The best order of 8 unequal inverse-square repellers on a ring

8 classical particles move on a circle of radius 1: 6 of kind A (charge q = 2), 1 of kind B (charge q = 3) and 1 of kind C (charge q = 6). A pair at chord distance r adds qq′/r². Find the order in the ground state, and enclose its energy E₀.

Bounds, including the cost of other orders, are rounded outwards (lower ones down, upper ones up), and the closest rival's energy down and its slack up. Percentages come from the printed bounds.

Clusters first. Each pair is best off diametrically opposite, which gives AA 15 × 1, AB 6 × 1.5, AC 6 × 3, BC 1 × 4.5. So E₀ ≥ 46.5. The sum of a triple's three such pair energies has the minimum (certified as below) AAA 4.000 (×20), AAB 5.303 (×15), AAC 9.000 (×15), ABC 11.638 (×6). Each pair lies in 6 triples, and dividing the total by 6 gives E₀ ≥ 60.72. The 70 clusters of 4, divided by 15, give 74.89. The 56 clusters of 5, divided by 20, give 89.10.

In a fixed cyclic order a pair's angle θ stays between 0 and 2π, and with r = 2 sin(θ/2) its energy has a second derivative of at least (1/8)qq′. Under shifts δ with Σqδ = 0, the pairs' Taylor terms ½ × (1/8)qq′(δ − δ′)² add up to (21/16)Σqδ², as Σq = 21. So trial angles with net torques G (per radian) bound their whole order by E ≥ E_trial − Σ (4/21)G²/q. Take AAABAAAC at 0, 40.1, 79.8, 124.3, 168.8, 208.5, 248.6, 304.3 degrees. For each later particle, a row gives the distance, the pair energy and the torque on that particle, each calculated from the angles.
A₁ | 0.686, 8.507793, 23.312 | 1.283, 2.430384, 2.907 | 1.768, 1.91874, 1.014 | 1.99, 1.009614, 0.099 | 1.938, 1.0645, −0.27 | 1.652, 1.465334, −1 | 0.934, 13.746525, −26.018
A₂ | 0.679, 8.67301, 24.024 | 1.341, 3.33725, 3.693 | 1.803, 1.230585, 0.591 | 1.99, 1.010318, 0.103 | 1.938, 1.0645, −0.27 | 1.484, 5.449313, −4.924
A₃ | 0.757, 10.462091, 25.573 | 1.402, 2.035525, 2.071 | 1.803, 1.230585, 0.591 | 1.99, 1.009614, 0.099 | 1.851, 3.502115, −1.433
B₄ | 0.757, 10.462091, 25.573 | 1.341, 3.33725, 3.693 | 1.768, 1.91874, 1.014 | 2, 4.5, 0
A₅ | 0.679, 8.67301, 24.024 | 1.283, 2.430384, 2.907 | 1.851, 3.502115, 1.433
A₆ | 0.686, 8.507793, 23.312 | 1.484, 5.449313, 4.924
A₇ | 0.934, 13.746525, 26.018
particle | G | slack
A₁ | −0.044 | 0.00018
A₂ | 0.095 | 0.00086
A₃ | 0.03 | 8.6×10⁻⁵
B₄ | 0 | 0
A₅ | −0.03 | 8.6×10⁻⁵
A₆ | −0.095 | 0.00086
A₇ | 0.044 | 0.00018
C₈ | 0 | 0
The rows' pair energies sum to 30.14289 + 20.764976 + 18.23993 + 20.218081 + 14.605509 + 13.957106 + 13.746525. The minimum for AAABAAAC is therefore in [131.6727, 131.6751].

trial for AAABAAAC | lower | upper | gap/E₀
equal spacing | −79 | 138 | 165%
equilibrium rounded to 5° | 131.28 | 131.71 | 0.33%
equilibrium rounded to 1° | 129.3 | 131.8 | 1.9%
equilibrium rounded to 0.1° | 131.6727 | 131.6751 | 0.0018%
Measured from the final upper bound, the cluster bounds leave 65%, 54%, 43% and 32%.

The closest rival, AAAABAAC, taken at 0, 40.1, 79.6, 119.1, 163.5, 208.2, 248.5, 304.3, has the torques 0.027, −0.032, −0.054, −0.071, 0.122, −0.115, 0.086, 0.038, so it can't go below its energy less its slack, 131.7000 − 0.0039 = 131.6961. Certifying all 4 orders (up to rotation and reflection) at their equilibria, in interval arithmetic, took 0.01 s.
rank | order | spacings, each to the nearest degree | E, at least
1 | AAABAAAC | 40, 40, 44, 44, 40, 40, 56, 56 | 131.67494
2 | AAAABAAC | 40, 39, 40, 44, 45, 40, 56, 56 | 131.6999
3 | AAAAABAC | 40, 39, 39, 39, 45, 45, 56, 56 | 131.806
4 | AAAAAABC | 40, 39, 39, 39, 40, 45, 62, 56 | 132.227
The first equilibrium's energy is at most 131.67495. So 131.67494 ≤ E₀ ≤ 131.67495, and the ground state is AAABAAAC. Any inequivalent order costs at least 0.024 more, about 0.018% of E₀.